Raising a 2-RDM bound without knowing the answer: 4 electrons in 6 orbitals of the singlet O=B[SiH]

The singlet BHOSi (SMILES O=B[SiH]). Bond lengths in Å: B–Si 1.94. We keep 4 electrons in 6 localized RHF/6-31G orbitals, and freeze the other 24. Filled in the mean field: 1 = σ(B–Si), 2 = sp(Si). Empty: 3 = p(Si), 4 = σ*(B–Si), 5 = outer sp(Si), 6 = outer p(Si). Outer orbitals lie beyond the valence shells.

H = Σ h_pq E_pq + ½ Σ (pq|rs)(E_pq E_rs − δ_qr E_ps), where E_pq = a_p†a_q + b_p†b_q, and a and b annihilate up and down electrons. Our bounds are for this finite model, defined by these rounded integrals, with h_pq = h_qp, (pq|rs) = (qp|rs) = (rs|pq) and all others zero. Repulsion integrals under 8 were replaced by their mean field. All energies are in millihartree.
h11 = −1730, h22 = −1428, h33 = −1254, h44 = −1030, h55 = −745, h66 = −695, h12 = −133, h14 = 17, h24 = 102, h25 = 177, h36 = 173, h45 = 2
(11|11) = 537, (11|22) = 290, (11|33) = 312, (11|44) = 443, (11|55) = 240, (11|66) = 253, (22|22) = 443, (22|33) = 358, (22|44) = 326, (22|55) = 341, (22|66) = 282, (33|33) = 381, (33|44) = 324, (33|55) = 285, (33|66) = 296, (44|44) = 415, (44|55) = 264, (44|66) = 261, (55|55) = 296, (55|66) = 243, (66|66) = 258
(12|12) = 14, (13|13) = 17, (14|14) = 94, (16|16) = 8, (23|23) = 61, (24|24) = 39, (25|25) = 56, (26|26) = 16, (34|34) = 21, (35|35) = 14, (36|36) = 50, (45|45) = 14, (46|46) = 11, (56|56) = 31
(11|12) = 13, (11|14) = 68, (11|24) = −58, (11|25) = −44, (11|36) = −63, (11|45) = −32, (22|12) = 14, (22|14) = −50, (22|25) = −89, (22|36) = −74, (33|12) = 17, (33|14) = −45, (33|24) = −14, (33|25) = −60, (33|36) = −76, (33|45) = −11, (44|12) = 9, (44|14) = 33, (44|24) = −32, (44|25) = −54, (44|36) = −67, (44|45) = −24, (55|12) = 9, (55|14) = −33, (55|25) = −46, (55|36) = −41, (66|12) = 11, (66|14) = −29, (66|24) = −9, (66|25) = −35, (66|36) = −40
(12|14) = −15, (12|24) = −16, (12|36) = −10, (13|16) = −9, (13|23) = 17, (13|26) = −8, (13|34) = −17, (13|46) = 10, (13|56) = 8, (14|15) = −9, (14|24) = −10, (14|25) = 18, (14|36) = 21, (14|45) = −12, (16|23) = −11, (16|34) = 10, (23|26) = −19, (23|34) = −16, (23|46) = 15, (23|56) = 35, (24|36) = 11, (25|36) = 36, (26|34) = 9, (26|35) = 10, (34|46) = −11

We want a good lower bound on the energy E of the lowest singlet, and will compare with a trial state only at the end. The variational 2-RDM (two-electron reduced density matrix) lower bound, or bootstrap, is a semidefinite program. Its unknowns are the one- and two-body moments (expectation values), and it minimizes ⟨H⟩ under conditions that the true state meets. The moments that it finds, the minimizer, need not be those of any state. They can be taken real, and averaged over spin rotations and the changes of orbitals' signs that leave H unchanged. We start with the sum rules ⟨N⟩ = 4, ⟨E_pq N⟩ = 4⟨E_pq⟩ and ⟨S²⟩ = 0, and with ⟨O†O⟩ ≥ 0 for every O that removes two electrons (the P condition), adds two (Q) or moves one (G). At each step we try further conditions, going on to larger ones, up to a limit, if none gains much. We shortlist them by their results, and from that list keep the cheapest that gains at least two thirds as much as the best.

For orbital 1, say, α1 = a1†a1, β1 = b1†b1, α1′ = 1 − α1, n1 = E11, m1 = 2 − n1, and S1 is its spin. Numbers are computed in floating point unless they are called proved. Proved bounds are rounded outwards. Unproved energies and gains can be off by 1 in their last digit, as we round them so that they add up. Working uses the printed numbers, an expectation value given without working uses the unrounded moments, and a 0 may be a small number rounded.

Step 1. P, Q and G give −4228.064. We show a few of the moments, rounded, in units of 10⁻⁴.
moment | meaning | minimizer
m2 | holes in sp(Si) | 589
n3 | electrons in p(Si) | 507
n4 | electrons in σ*(B–Si) | 146
m2n3 | holes in sp(Si) times electrons in p(Si) | 996
m1n4 | holes in σ(B–Si) times electrons in σ*(B–Si) | 266
m2n4 | holes in sp(Si) times electrons in σ*(B–Si) | 144
S3·S6 | spin correlation of p(Si) and outer p(Si) | −9
S2·S3 | spin correlation of sp(Si) and p(Si) | −6
S2·S5 | spin correlation of sp(Si) and outer sp(Si) | −6
E32² | a pair from sp(Si) to p(Si) | −3012
E41² | a pair from σ(B–Si) to σ*(B–Si) | −1478
E52² | a pair from sp(Si) to outer sp(Si) | −1038

Erdahl's T1 condition is ⟨O†O + OO†⟩ ≥ 0 for any sum O of products of three annihilators. The three-body terms cancel. T2 is like T1, but for products of a creator followed by two annihilators. The negative eigenvalues of the whole T1 matrix, over spin orbitals, add up to −179 in those units, with most weight on products of the orbitals 223 (16%), 114 (15%), 144 (12%) and 224 (8%). Those of T2 add up to −1321, led by 2†14 (9%), 3†14 (7%), 4†23 (6%) and 4†14 (4%).

To find the numbered tests, we scan thousands of simple inequalities at the minimizer, and pick a few that it breaks, favouring short ones with a large estimated gain.

(1) This tests the amplitude for moving a pair from σ(B–Si) to sp(Si) with the T2 operators u = b2†a1a4, v = b2†a1a2 and w = b1†a2a4, writing (u,v) for ⟨u†v + vu†⟩.
(u,u) = ⟨α1β2′α4 + α1′β2α4′⟩ = ⟨α1′ − α1′β2′ − α1′α4 + β2′α4⟩ = 73 − 36 − 67 + 36 = 6
(v,v) = ⟨α1α2β2′ + α1′α2′β2⟩ = ⟨β2′ + α1′α2′ − α1′β2′ − α2′β2′⟩ = 294 + 32 − 36 − 282 = 8
(w,w) = ⟨β1′α2α4 + β1α2′α4′⟩ = ⟨α2′ − β1′α2′ + β1′α4 − α2′α4⟩ = 294 − 36 + 66 − 36 = 288
(u,v) = ⟨−a4†a2α1′ + a4†a2β2′⟩ = −(−4) + 8 = 12
(u,w) = ⟨−a2†b2†b1a1⟩ = −57
(v,w) = ⟨a4†b2†b1a1⟩ = 4
For O = 5u − 3v + w, (O,O) = 25(6) + 9(8) + 288 − 30(12) + 10(−57) − 6(4) = −444, which is impossible.

Braces limit O to some orbitals. Three sets in braces give the orbitals for each of O's three factors. Doublet or quartet limits O to that spin. We can ask that a few orbitals have a positive reduced density matrix, with only the electron numbers and spins that the other orbitals can complete. Its higher moments are new unknowns, shared with any other condition on those orbitals.
A condition's cost is its number of Lagrange multipliers: one for an equation or inequality, and r(r + 1)/2 for each spin block with r rows, which makes 2034 for P, Q and G. Its least eigenvalue is that of its matrix at the current minimizer, in the moments' units, with a row for each distinct product of operators. Its gain is the rise in the bound when we add it and solve again. A density matrix has a row for each allowed state. Higher moments are chosen to make the least eigenvalue as large as possible, even where kept conditions share them.
To search for good orbitals for a type of condition, we estimate the gains of many choices, solve with up to three of the most promising, and list the best. Other candidates may just take the orbitals of a numbered test. In all we solve with 9 conditions, and list 3.
condition | cost | least eigenvalue | gain
doublet T2 on {2,4}†{4}{1,5} | 36 | −4.4 | 0.033
T1 on {1,2,4} | 37 | −9.5 | 0.207
density matrix of {1,2,4} | 91 | −2.4 | 0.844
We keep the density matrix of {1,2,4}, and the bound rises to −4227.220.

Step 2. The unit is now 10⁻⁵. From here on we mostly pick moments that have changed a lot, or that a test below depends on.
moment | meaning | last minimizer | minimizer
n5 | electrons in outer sp(Si) | 662 | 610
m1m2 | holes in σ(B–Si) times holes in sp(Si) | 1354 | 599
n3n4 | electrons in p(Si) times electrons in σ*(B–Si) | 928 | 256
E41E42 | electrons from σ(B–Si) to σ*(B–Si) and from sp(Si) to σ*(B–Si) | 2489 | 3419
E52E45 | electrons from sp(Si) to outer sp(Si) and from outer sp(Si) to σ*(B–Si) | 17 | −16

The negative eigenvalues of T1 add up to −529, led by 114 (15%), 223 (11%), 124 (11%) and 125 (9%). Those of T2 add up to −5623, led by 3†15 (5%), 2†14 (5%), 3†14 (4%) and 4†14 (4%).

(2) This tests the amplitude for moving two electrons from sp(Si) and σ*(B–Si) to σ(B–Si) and outer sp(Si) with the T2 operators u = b5†a4a5, v = b5†a2a5 and w = b2†a1a5.
(u,u) = ⟨α4α5β5′ + α4′α5′β5⟩ = ⟨β5 + α4α5 − α4β5 − α5β5⟩ = 305 + 23 − 31 − 271 = 26
(v,v) = ⟨α2α5β5′ + α2′α5′β5⟩ = ⟨α5 − α2′α5 + α2′β5 − α5β5⟩ = 305 − 303 + 272 − 271 = 3
(w,w) = ⟨α1β2′α5 + α1′β2α5′⟩ = ⟨α1′ − α1′β2′ − α1′α5 + β2′α5⟩ = 647 − 165 − 58 + 272 = 696
(u,v) = ⟨a4†a2α5 − a4†a2β5⟩ = −3 − (−14) = 11
(u,w) = ⟨−a1†b5†b2a4⟩ = −170
(v,w) = ⟨−a1†b5†b2a2⟩ = 25
For O = 4u − 3v + w, (O,O) = 16(26) + 9(3) + 696 − 24(11) + 8(−170) − 6(25) = −635, which is impossible.

T2′ extends T2 by letting each of its two squares add its own single annihilators, on any of the same orbitals, to O.
We solve with 21 conditions, and list 12.
condition | cost | least eigenvalue | gain
(2) alone | 1 | – | 0.037
(2) with any coefficients | 6 | −25 | 0.040
density matrix of {3,6} | 15 | −0.18 | 0.000
T2 on {5}†{1,2}{4,5} | 46 | −21 | 0.038
T2′ on {5}†{5}{1,2} | 58 | −2.6 | 0.001
quartet T2 on {1,2,5}†{1,4,5}{2,4,5} | 171 | −45 | 0.175
T1 on {1,2,4,5} | 220 | −64 | 0.094
T2 on {2,5}†{4,5}{1,2,4} | 308 | −36 | 0.124
density matrix of {1,2,4,5} | 507 | −8.0 | 0.297
T1 on {1,4}{1,2,3,5}{2,3,4,5} | 573 | −73 | 0.125
T1 on {1,2,3,4,5} | 875 | −81 | 0.141
T2 on {1,2,4,5}†{1,4}{1,2,4,5} | 1386 | −78 | 0.222
We keep the density matrix of {1,2,4,5}, and the bound rises to −4226.923.

Step 3. The unit is now 10⁻⁴.
moment | meaning | last minimizer | minimizer
m1m2 | holes in σ(B–Si) times holes in sp(Si) | 60 | 28
m1n3 | holes in σ(B–Si) times electrons in p(Si) | 39 | 18
n3n4 | electrons in p(Si) times electrons in σ*(B–Si) | 26 | 8
E32E62 | electrons from sp(Si) to p(Si) and from sp(Si) to outer p(Si) | 324 | 327
E52E14 | electrons from sp(Si) to outer sp(Si) and from σ*(B–Si) to σ(B–Si) | 61 | 55

The negative eigenvalues of T1 add up to −11, led by 126 (17%), 123 (17%), 116 (17%) and 124 (15%). Those of T2 add up to −119, led by 4†16 (6%), 4†23 (5%), 3†14 (5%) and 3†16 (4%).

The stability condition is ⟨[O†, [H, O]]⟩ ≥ 0 for every combination O of the E_pq, which keeps N and S and so can't lower the energy.
We solve with 11 conditions, and list 8.
condition | cost | least eigenvalue | gain
T2′ on {3,6}†{1,4}{3,6} | 336 | −1.1 | 0.011
density matrix of {1,2,3,6} | 507 | −0.18 | 0.075
stability condition | 666 | – | 0.000
doublet T2 on {2,3,6}†{3,6}{1,2,4,5,6} | 1653 | −1.6 | 0.032
all of T1 | 2695 | −2.0 | 0.056
quartet T2 | 4095 | −2.3 | 0.103
T2′ on {3,4,6}†{1,2,3,4,6}{1,2,3,4,6} | 4120 | −2.1 | 0.054
T2′ on {1,2,3,4,6}†{1,3,4,6}{1,2,3,4,6} | 9790 | −3.2 | 0.092
We keep the density matrix of {1,2,3,6}, and the bound rises to −4226.848.

We stop here, as the conditions' gains have become small next to their total so far.

How much is still missing? The bound has risen by 1.216, while the sum of T2's negative eigenvalues, in units of 10⁻⁴, has gone from −1321 to −49. But that sum can't see what T2 itself misses, so a small one doesn't mean a small gap. To know, we need an upper bound.
A configuration lists the number of electrons in each orbital. The upper bound comes from a trial state, here the lowest singlet eigenvector, at −4226.770. Its main configurations, with their weights rounded down, are 220000 96.6%, 202000 2.2%, 020200 0.46%, 200020 0.24%, 200200 0.09%, 110200 0.06%. So the gap was 1.294 and is now 0.078, with 94% of it closed.

These three additions cost 1105. Leaving out each addition in turn would lose 0.000, 0.181 and 0.075. So the density matrix of {1,2,4} could now be dropped. For comparison, P, Q and G would leave 0.295 with all of T1 at a cost of 2695, or 0.005 with all of T2′ at a cost of 30201.

For the conditions that we kept, the Lagrange multipliers write H as a constant plus terms with nonnegative expectation values (a sum-of-squares certificate, too long to print). Rounding them and the trial state, checking in exact arithmetic and rounding the result outwards proves −4226.848 ≤ E ≤ −4226.769.
Evaluating the certificate in the trial state shows where the remaining gap is, rounded so as to add up: 0.030 in P, 0.005 in Q, 0.021 in G, 0.002 in the density matrix of {1,2,4}, 0.010 in the density matrix of {1,2,4,5} and 0.010 in the density matrix of {1,2,3,6}.